Bounds from concavity in the t–J model on the triangular tube at n = 1/2

Spin-½ electrons move on an infinite one-dimensional lattice with sites A, B and C in each cell, and the operators c are projected so that no site is doubly occupied. Each cell's bonds, with the far end's cell offset in brackets, are of two types:
  α (legs): A–A(1), B–B(1), C–C(1), with t = −1, J = 2
  β (rungs): A–B, A–C, B–C, with t = −0.7, J = 0.98
Each site has four bonds.

  H = Σ_bonds [−t T_ij + J(S_i·S_j − (1/4) n_i n_j)],

with T_ij = Σ_σ (c†_iσ c_jσ + h.c.), n_i = n_i↑ + n_i↓ and S_i the spin at i. There are n = 1/2 electrons per site, or 3/2 per cell, and e is the ground-state energy per site. Let x = −0.7 be the hopping on the β bonds. What do energy bounds at other values of x prove about w = ⟨∂H/∂x⟩ per site, in any ground state at x = −0.7?

Bounds on e and w are rounded outwards (lower ones down, upper ones up). Gaps come from the printed numbers.

Here w = −⟨T_ij on β bonds⟩, averaged over equivalent terms. The ground state at x = −0.7 is a trial state at any other x, so e(x) ≤ e(−0.7) + (x + 0.7)w. A lower bound at a larger x therefore limits w from below, and one at a smaller x from above.

Lower bounds come from Anderson's argument. In a symmetry-averaged state equivalent terms have equal means, so one cell of H − μ Σ n_i has the same mean as any cluster operator h with the same total coefficient for each type of term. That mean is at least the lowest level of h over all particle numbers. All sites are equivalent. The coefficients are optimized on the sites A0 B0 C0 A1 B1, and then on A0 B0 C0 A1 B1 C1 A2 B2 C2 A3, there with T_ij and S_i·S_j allowed on further pairs, in 12 s a point. Sites are named by position, so B1 is site B of cell 1. Upper bounds are from matrix-product states of bond dimension up to 56. The gap between the two is given relative to the energy that the upper bound gains over uncorrelated sites, filled at random.

At x = −0.7, with sites numbered from 1 as listed, the coefficients on five sites, at μ = −2.53, round to
  h = 3(T_14 + T_25)/2 + 0.65 T_12 + 1.42(T_13 + T_23)/2 + 0.03 T_45 + 6(S_1·S_4 + S_2·S_5)/2 + 0.92 S_1·S_2 + 2.16(S_1·S_3 + S_2·S_3)/2 − 0.14 S_4·S_5 − 1.5(n_1 n_4 + n_2 n_5)/2 − 0.35 n_1 n_2 − 0.595(n_1 n_3 + n_2 n_3)/2 + 0.21 n_4 n_5 + 4.36(n_1 + n_2)/2 + 0.75 n_3 + 2.48(n_4 + n_5)/2.
With 0, 1, 2, … electrons the lowest levels are about 0.00, −0.14, −0.291, −0.293, −0.273, 0.69. The proved minimum gives e ≥ [−0.2926 − 2.53 × 1.5]/3 ≥ −1.363.

At x = −1.4, the coefficients on five sites, at μ = −3.08, round to
  h = 3(T_14 + T_25)/2 + 1.37 T_12 + 2.65(T_13 + T_23)/2 + 0.18 T_45 + 6(S_1·S_4 + S_2·S_5)/2 + 1.17 S_1·S_2 + 2.67(S_1·S_3 + S_2·S_3)/2 − 0.9 S_4·S_5 − 1.5(n_1 n_4 + n_2 n_5)/2 − 0.15 n_1 n_2 − 0.725(n_1 n_3 + n_2 n_3)/2 + 0.14 n_4 n_5 + 5.09(n_1 + n_2)/2 + 1.33 n_3 + 2.82(n_4 + n_5)/2.
The levels are about 0.00, −0.298, −0.333, −0.333, 0.002, 2.25. The proved minimum gives e ≥ [−0.3335 − 3.08 × 1.5]/3 ≥ −1.652.

The table's other lower bounds, including all those on 10 sites, come from separate certificates that are not shown. Unless stated otherwise, what follows uses the better lower bound in each row.
x | lower bound, 5 sites | lower bound, 10 sites | upper bound | uncorrelated sites | gap
−2.8 | −2.293 | −2.113 | – | – | –
−2.1 | −1.968 | −1.793 | – | – | –
−1.4 | −1.652 | −1.488 | −1.398 | −0.186 | 7.4%
−1.05 | −1.500 | −1.343 | – | – | –
−0.7 | −1.363 | −1.205 | −1.113 | −0.186 | 9.9%
−0.525 | −1.298 | −1.144 | – | – | –
−0.35 | −1.243 | −1.102 | −0.987 | −0.186 | 14%
−0.175 | −1.195 | −1.083 | – | – | –
0 | −1.161 | −1.078 | – | – | –

The chords from x = −0.7 are:
  to −2.8: w ≤ (−1.113 + 2.113)/2.1 ≤ 0.477
  to −2.1: w ≤ (−1.113 + 1.793)/1.4 ≤ 0.486
  to −1.4: w ≤ (−1.113 + 1.488)/0.7 ≤ 0.536
  to −1.05: w ≤ (−1.113 + 1.343)/0.35 ≤ 0.658
  to −0.525: w ≥ (−1.144 + 1.113)/0.175 ≥ −0.178
  to −0.35: w ≥ (−1.102 + 1.113)/0.35 ≥ 0.031
  to −0.175: w ≥ (−1.083 + 1.113)/0.525 ≥ 0.057
  to 0: w ≥ (−1.078 + 1.113)/0.7 ≥ 0.050
So 0.057 ≤ w ≤ 0.477, from x = −0.175 and −2.8. The trial state has 0.376 (uncertified). With five sites the range is −0.069 to 0.562. The short chord to −0.525 is not the best, and over so small a step the gap 0.092 amounts to 0.53 in w.

At x = −1.4 the best chords go to −0.525 and −2.8: w ≥ (−1.144 + 1.398)/0.875 ≥ 0.290 and w ≤ (−1.398 + 2.113)/1.4 ≤ 0.511, against 0.427 in the trial state.
At x = −0.35 the best chords go to 0 and −2.8: w ≥ (−1.078 + 0.987)/0.35 ≥ −0.260 and w ≤ (−0.987 + 2.113)/2.45 ≤ 0.460, against 0.338 in the trial state.
These two ranges overlap, so they do not prove that w changes at all. Concavity also fills in the table: e(−0.6125) is at least the average of −1.205 and −1.144, so at least −1.175, and at most −1.113 + 0.0875 × (0.477) ≤ −1.071.